Diffusion coefficient of crowding-limited Kawasaki dynamics of a lattice gas with nearest-neighbour repulsion

Each site of an infinite chain is empty (0) or holds a particle (1). Strings of adjacent sites change at these rates:
0100 ⇌ 0010: 1 both ways
0101 ⇌ 0011: 1/2 forward, 2 back
1100 ⇌ 1010: 2 forward, 1/2 back
1101 ⇌ 1011: 1 both ways
The equilibrium is a Markov chain along the line, in which 1 follows 0 with probability 2/3 and 0 follows 1 with probability 2/3. Particles are conserved, so there is no gap: if nothing else is conserved, hydrodynamics predicts that a wave of small wave number k relaxes at the rate Dk². Bound the Green–Kubo coefficient D.

Bounds are rounded outwards (lower ones down, upper ones up). Percentages come from the printed bounds, and the one after “at least” is rounded down.

The density is 1/2, and the particle number's variance per site is χ = (1/4)(2/3)/(4/3) = 1/8. By the Varadhan–Spohn formula, Dχ is the infimum of ΣPc(d + δG)². The sum is over the forward moves, of probability P, rate c and particle displacement d, and δG is the change in any weighted count G of local patterns. G = 0 gives Dχ ≤ (2/27) + (4/27)(1/2) + (1/27)(2) + (2/27) = 8/27, so D ≤ 64/27.

Upper bounds. Let N count a pattern, with * for any site. Scaling one count optimally removes b²/A, where b = ΣPc·d·δG and A = ΣPc·δG². For G = N(1*11) − N(11*1), the flux Pc splits by (d, δG) as (1, −1): 196/2187, (1, 0): 308/2187, (1, 1): 128/2187, (1, 2): 16/2187. The distinct gains from a pattern of up to 4 sites that contains no 0, alone or less its mirror image:
G | b | A | D ≤
N(1*11) | −2/243 | 26/243 | 2.366
N(1*11) − N(11*1) | −4/243 | 388/2187 | 2.359

Lower bounds. Take other reversible rates a, of either sign, on the same moves, such that forward minus backward rates in a window equal h(window less its last site) − h(window less its first). Then ΣPa·δG = 0 for every G, and Cauchy–Schwarz gives Dχ ≥ (ΣPad)²/Σ(Pa²/c).
With each rule padded to 4 sites, take a = 5 for 0100→0010, 2 for 0101→0011, 8 for 1100→1010, 5 for 1101→1011. Then h = 5[*1*] + 3[*11] + 3[1*1] + 3[11*] − 6[111], where brackets test a pattern. So Dχ ≥ (4/3)²/(164/27), and D ≥ 96/41.

Optimizing over all patterns, or all such rates, within a window:
sites | independent choices of a | D ≥ | D ≤ | seconds
2 | – | – | 2.371 | <0.01
3 | – | – | 2.371 | <0.01
4 | 2 | 2.341 | 2.35816 | <0.01
5 | – | – | 2.35785 | 0.01
6 | 4 | 2.345 | 2.35762 | 0.04
7 | – | – | 2.35759 | 0.2
8 | 10 | 2.35692 | 2.35757 | 0.7
10 | 32 | 2.35725 | – | 1

So 2.35725 ≤ D ≤ 2.35757, a width of 0.014% of the upper bound. The uncorrelated estimate G = 0 is too high by at least 0.54%.